Sharing out the kinetic energy in LiH₄⁶⁺ as a piece of the face-centred cubic lattice

Nuclei 1–5, of charges 3, 1, 1, 1, 1, are fixed at (0,0,1), (0,1,0), (1,1,1), (2,0,1) and (2,2,1), in units of 0.8/√2. An electron in ℝ³, at distances r₁, …, r₅ from them, has H = −½Δ − 3/r₁ − 1/r₂ − 1/r₃ − 1/r₄ − 1/r₅ in atomic units. How well do fragments of fewer than 5 nuclei bound its ground energy E from below?

Bounds are rounded outwards (lower ones down, upper ones up). Gaps, and the percentages of them closed, come from the printed bounds.

The point group is C₁, and no two sites are equivalent. The distances are
site | to 1 | to 2 | to 3 | to 4 | to 5
1 | 0 | 0.8 | 0.8 | 1.13 | 1.6
2 | 0.8 | 0 | 0.8 | 1.39 | 1.39
3 | 0.8 | 0.8 | 0 | 0.8 | 0.8
4 | 1.13 | 1.39 | 0.8 | 0 | 1.13
5 | 1.6 | 1.39 | 0.8 | 1.13 | 0

If H is an average of Hamiltonians with charges on fewer sites, E is at least the average of their ground energies, since H's ground state is a trial state for each of these fragments. Single atoms do best with charge 7 each and the weights 3/7, 1/7, 1/7, 1/7 and 1/7, which gives E ≥ −24.5. For more sites, a search with linear programs picks weights, and charges in steps of 0.5. Beyond pairs it skips some sets of sites, favouring the most spread out. Pairs are certified in spheroidal coordinates, larger fragments by Birman–Schwinger.

With nearest-neighbour pairs:
−½Δ − 5/r₁ − 2/r₂ (sites 0.8 apart) ≥ −15.05, weight 1/2
−½Δ − 5/r₁ − 2/r₃ (sites 0.8 apart) ≥ −15.05, weight 1/10
−½Δ − 2/r₃ − 5/r₄ (sites 0.8 apart) ≥ −15.05, weight 1/5
−½Δ − 2/r₃ − 5/r₅ (sites 0.8 apart) ≥ −15.05, weight 1/5
The charges add up: (1/2)(5) + (1/10)(5) = 3 on {1}; (1/2)(2) = 1 on {2}; (1/10)(2) + (1/5)(2) + (1/5)(2) = 1 on {3}; (1/5)(5) = 1 on {4}; (1/5)(5) = 1 on {5}. So E ≥ −(1/2)(15.05) − (1/10)(15.05) − (1/5)(15.05) − (1/5)(15.05) ≥ −15.05.

With all pairs:
−½Δ − 3.5/r₁ − 3.5/r₂ (sites 0.8 apart) ≥ −11.54, weight 1/7
−½Δ − 3.5/r₁ − 3.5/r₃ (sites 0.8 apart) ≥ −11.54, weight 2/7
−½Δ − 3.5/r₁ − 3.5/r₄ (sites 1.13 apart) ≥ −9.80, weight 1/7
−½Δ − 3.5/r₁ − 3.5/r₅ (sites 1.6 apart) ≥ −8.51, weight 2/7
−½Δ − 3.5/r₂ − 3.5/r₄ (sites 1.39 apart) ≥ −8.99, weight 1/7
The charges add up: (1/7)(3.5) + (2/7)(3.5) + (1/7)(3.5) + (2/7)(3.5) = 3 on {1}; (1/7)(3.5) + (1/7)(3.5) = 1 on {2}; (2/7)(3.5) = 1 on {3}; (1/7)(3.5) + (1/7)(3.5) = 1 on {4}; (2/7)(3.5) = 1 on {5}. So E ≥ −(1/7)(11.54) − (2/7)(11.54) − (1/7)(9.80) − (2/7)(8.51) − (1/7)(8.99) ≥ −10.07.

With triples:
−½Δ − 3/r₁ − 2/r₂ − 2.5/r₄ (sites 0.8, 1.13, 1.39 apart) ≥ −9.51, weight 2/5
−½Δ − 3/r₁ − 2/r₂ − 3/r₅ (sites 0.8, 1.6, 1.39 apart) ≥ −9.28, weight 1/10
−½Δ − 3/r₁ − 2/r₃ − 1/r₅ (sites 0.8, 1.6, 0.8 apart) ≥ −7.97, weight 1/10
−½Δ − 3/r₁ − 2/r₃ − 1.5/r₅ ≥ −8.37, weight 2/5
The charges add up: (2/5)(3) + (1/10)(3) + (1/10)(3) + (2/5)(3) = 3 on {1}; (2/5)(2) + (1/10)(2) = 1 on {2}; (1/10)(2) + (2/5)(2) = 1 on {3}; (2/5)(2.5) = 1 on {4}; (1/10)(3) + (1/10)(1) + (2/5)(1.5) = 1 on {5}. So E ≥ −(2/5)(9.51) − (1/10)(9.28) − (1/10)(7.97) − (2/5)(8.37) ≥ −8.88.

With quadruples:
−½Δ − 3/r₁ − 1/r₂ − 1.5/r₃ − 0.5/r₅ (sites 0.8, 0.8, 1.6, 0.8, 1.39, 0.8 apart) ≥ −8.15, weight 23/59
−½Δ − 3/r₁ − 1/r₂ − 2/r₃ − 0.5/r₅ ≥ −8.94, weight 4/59
−½Δ − 3/r₁ − 2/r₂ − 2.5/r₄ (sites 0.8, 1.13, 1.39 apart) ≥ −9.51, weight 1/59
−½Δ − 3/r₁ − 1.5/r₂ − 2/r₄ − 2/r₅ (sites 0.8, 1.13, 1.6, 1.39, 1.39, 1.13 apart) ≥ −9.69, weight 20/59
−½Δ − 3/r₁ − 1.5/r₃ − 1.5/r₄ − 0.5/r₅ (sites 0.8, 1.13, 1.6, 0.8, 0.8, 1.13 apart) ≥ −8.33, weight 11/59
The charges add up: (23/59)(3) + (4/59)(3) + (1/59)(3) + (20/59)(3) + (11/59)(3) = 3 on {1}; (23/59)(1) + (4/59)(1) + (1/59)(2) + (20/59)(1.5) = 1 on {2}; (23/59)(1.5) + (4/59)(2) + (11/59)(1.5) = 1 on {3}; (1/59)(2.5) + (20/59)(2) + (11/59)(1.5) = 1 on {4}; (23/59)(0.5) + (4/59)(0.5) + (20/59)(2) + (11/59)(0.5) = 1 on {5}. So E ≥ −(23/59)(8.15) − (4/59)(8.94) − (1/59)(9.51) − (20/59)(9.69) − (11/59)(8.33) ≥ −8.79.

All 5 nuclei together, with 8 Sturmian shells each, give −8.74 ≤ E ≤ −8.63 in 1.0 s. Gaps are measured from −8.63.
fragments | site sets tried | lower | gap/(−E) | previous gap closed | added time
atoms | 5 | −24.5 | 184% | – | –
nearest-neighbour pairs | 5 | −15.05 | 74% | 60% | 0.3 s
all pairs | 10 | −10.07 | 17% | 78% | 0.2 s
triples | 7 | −8.88 | 2.9% | 83% | 6.9 s
quadruples | 4 | −8.79 | 1.9% | 36% | 31 s
About 13% of the last gap is slack in the fragments' own floors, judging by uncertified energies.

By weight, the chosen pairs are 1.16 apart, against 1.06 over all 10 pairs. Searching again without one pair takes −10.07 to −11.03 for {1,5}, −10.89 for {1,3}, −10.74 for {1,4}, −10.72 for {1,2} and −10.18 for {2,4}. The pair bound lets each fragment choose its own state, with these uncertified moments:
state | ⟨−½Δ⟩ | ⟨1/r⟩ at 1 | ⟨1/r⟩ at 2 | ⟨1/r⟩ at 3 | ⟨1/r⟩ at 4 | ⟨1/r⟩ at 5
{1,2}, charges 3.5, 3.5 | 6.01 | 2.51 | 2.51 | – | – | –
{1,3}, charges 3.5, 3.5 | 6.01 | 2.51 | – | 2.51 | – | –
{1,4}, charges 3.5, 3.5 | 5.37 | 2.17 | – | – | 2.17 | –
{1,5}, charges 3.5, 3.5 | 5.53 | 2.01 | – | – | – | 2.01
{2,4}, charges 3.5, 3.5 | 5.39 | – | 2.05 | – | 2.05 | –
all 5 | 4.4 | 2.87 | 1.37 | 1.47 | 0.973 | 0.706
On average they pay 5.69 of kinetic energy for 15.8 of attraction, where the real state pays 4.4 for 13.0.

The nuclei repel by at least 18.10, so the −15.05 from nearest-neighbour pairs, unlike the atoms' bound, puts this geometry above −4.5, the energy of Li²⁺ and 4 distant bare nuclei.